Quantum Max Cut on a graph with 11 vertices and 20 edges

On 11 qubits, hᵢⱼ = (1 − SWAPᵢⱼ)/2 projects on a singlet. Bound the top eigenvalue λ of Σ hᵢⱼ over the 20 edges 1–2, 1–8, 1–10, 2–3, 2–10, 3–4, 3–7, 3–11, 4–5, 4–6, 5–6, 5–9, 6–7, 6–8, 6–10, 7–8, 8–9, 9–10, 9–11, 10–11.

Bounds are rounded outwards (lower ones down, upper ones up). Percentages come from the printed bounds, and the share of λ that the matching achieves is rounded down.

Any state's score bounds λ from below. A maximum cut, {1,2,4,6,7,9,11} | {3,5,8,10}, misses 1–2, 4–6, 6–7, 9–11, and scores 16/2 as a product state. Singlets on the matching 1–10, 3–11, 4–6, 5–9, 7–8 leave 1/4 on the other edges, and score 5 + 15/4 = 8.75.

From above, a star of d edges has Σh ≤ (d+1)/2, so the positive parts of 2⟨h⟩ − 1 form a fractional matching. Its dual, yᵢ + yⱼ ≥ 1 with y = 1/2 on every vertex, gives λ ≤ (20 + 5.5)/2 = 12.75.

Squares of Hermitian operators are nonnegative, and expand by h² = h and {hᵢⱼ, hᵢₖ} = (hᵢⱼ + hᵢₖ − hⱼₖ)/2. Images are under (1 5)(2 4)(6 10)(7 11)(8 9).
  (3 − 2(h₁,₂ + h₁,₈) − h₁,₁₀)² = 9 − 5(h₁,₂ + h₁,₈) − 3h₁,₁₀ − 2h₂,₈ − (h₂,₁₀ + h₈,₁₀), weight 11, 2 images
  (5 − 2(h₂,₃ + h₃,₄ + h₃,₇ + h₃,₁₁))² = 25 − 10(h₂,₃ + h₃,₄ + h₃,₇ + h₃,₁₁) − 2(h₂,₄ + h₂,₇ + h₂,₁₁ + h₄,₇ + h₄,₁₁ + h₇,₁₁), weight 17
  (10 − 6h₁,₈ − 2h₆,₈ − 3h₇,₈ − 4h₈,₉)² = 100 − 57h₁,₈ − 23h₆,₈ − 33h₇,₈ − 42h₈,₉ − 6(h₁,₆ + h₇,₉) − 9h₁,₇ − 12h₁,₉ − 3h₆,₇ − 4h₆,₉, weight 2, 2 images
  (7 − (h₁,₁₀ + h₉,₁₀) − 2h₂,₁₀ − 4h₆,₁₀ − 3h₁₀,₁₁)² = 49 − 8(h₁,₁₀ + h₉,₁₀) − 15h₂,₁₀ − 26h₆,₁₀ − 21h₁₀,₁₁ − (h₁,₂ + h₂,₉) − 2(h₁,₆ + h₆,₉) − 0.5h₁,₉ − 1.5(h₁,₁₁ + h₉,₁₁) − 4h₂,₆ − 3h₂,₁₁ − 6h₆,₁₁, weight 3, 2 images
  (3 − 2(h₁,₂ + h₁,₁₀ + h₂,₁₀))² = 9 − 6(h₁,₂ + h₁,₁₀ + h₂,₁₀), weight 19, 2 images
  (3 − 2(h₆,₇ + h₆,₈ + h₇,₈))² = 9 − 6(h₆,₇ + h₆,₈ + h₇,₈), weight 17, 2 images
The weighted sum is ≥ 0, with constant 2×11×9 + 17×25 + 2×2×100 + 2×3×49 + 2×19×9 + 2×17×9 = 1965. Dropping non-edges, each coefficient of −h should reach 171:
  1–2, 4–5: 11×5 + 3×1 + 19×6 = 172
  1–8, 5–9: 11×5 + 2×57 = 169, short by 2 each
  1–10, 5–6: 11×3 + 3×8 + 19×6 = 171
  2–3, 3–4: 17×10 = 170, short by 1 each
  2–10, 4–6: 11×1 + 3×15 + 19×6 = 170, short by 1 each
  3–7, 3–11: 17×10 = 170, short by 1 each
  6–7, 10–11: 2×3 + 3×21 + 17×6 = 171
  6–8, 9–10: 2×23 + 3×8 + 17×6 = 172
  6–10: 2×3×26 = 156, short by 15
  7–8, 9–11: 2×33 + 3×1.5 + 17×6 = 172.5
  8–9: 2×2×42 = 168, short by 3
Since h ≤ 1, λ ≤ (1965 + 28)/171 < 11.6550.

Diagonalization certifies 10.2760 ≤ λ ≤ 10.2761. Measured from the lower end, the stars are 24% off and these squares 13%. At level k of a hierarchy, a semidefinite program finds the best sum of squares of degree-k polynomials in Paulis or swaps:
  Pauli level 1 (30 moments): λ ≤ 14.8716, 45% off
  swap level 1 (540 moments, 0.1 s): λ ≤ 10.8133, 5.2% off
  Pauli level 2 (540 moments, 0.3 s): λ ≤ 10.5440, 2.6% off
  swap level 1 plus products of two edges (2793 moments, 14 s): λ ≤ 10.2797, 0.036% off

Uncertified ⟨h⟩ at swap level 1 (in brackets, the top eigenstate), for one edge of each symmetry class: 0.57 (0.40) on 1–2, 0.71 (0.74) on 1–8, 0.43 (0.43) on 1–10, 0.59 (0.61) on 2–3, 0.47 (0.54) on 2–10, 0.58 (0.60) on 3–7, 0.57 (0.61) on 6–7, 0.39 (0.49) on 6–8, 0.60 (0.34) on 6–10, 0.50 (0.25) on 7–8, 0.56 (0.59) on 8–9.

Total spin 11/2 scores 0. For each lower total spin S, the top eigenvalue, and its bound from swap level 1 with ⟨hS²⟩ = S(S+1)⟨h⟩ imposed:
  S = 9/2, irrep [10,1], dimension 11 − 1 = 10: 3.585; bound 3.590
  S = 7/2, irrep [9,2], dimension 55 − 11 = 44: 6.316; bound 6.574
  S = 5/2, irrep [8,3], dimension 165 − 55 = 110: 8.688; bound 8.899
  S = 3/2, irrep [7,4], dimension 330 − 165 = 165: 10.100; bound 10.310
  S = 1/2, irrep [6,5], dimension 462 − 330 = 132: 10.276; bound 10.792
Only S = 1/2 and 3/2 have bounds reaching λ.

By the printed squares alone, the matching achieves 8.75/11.6550 ≥ 75.0% of λ.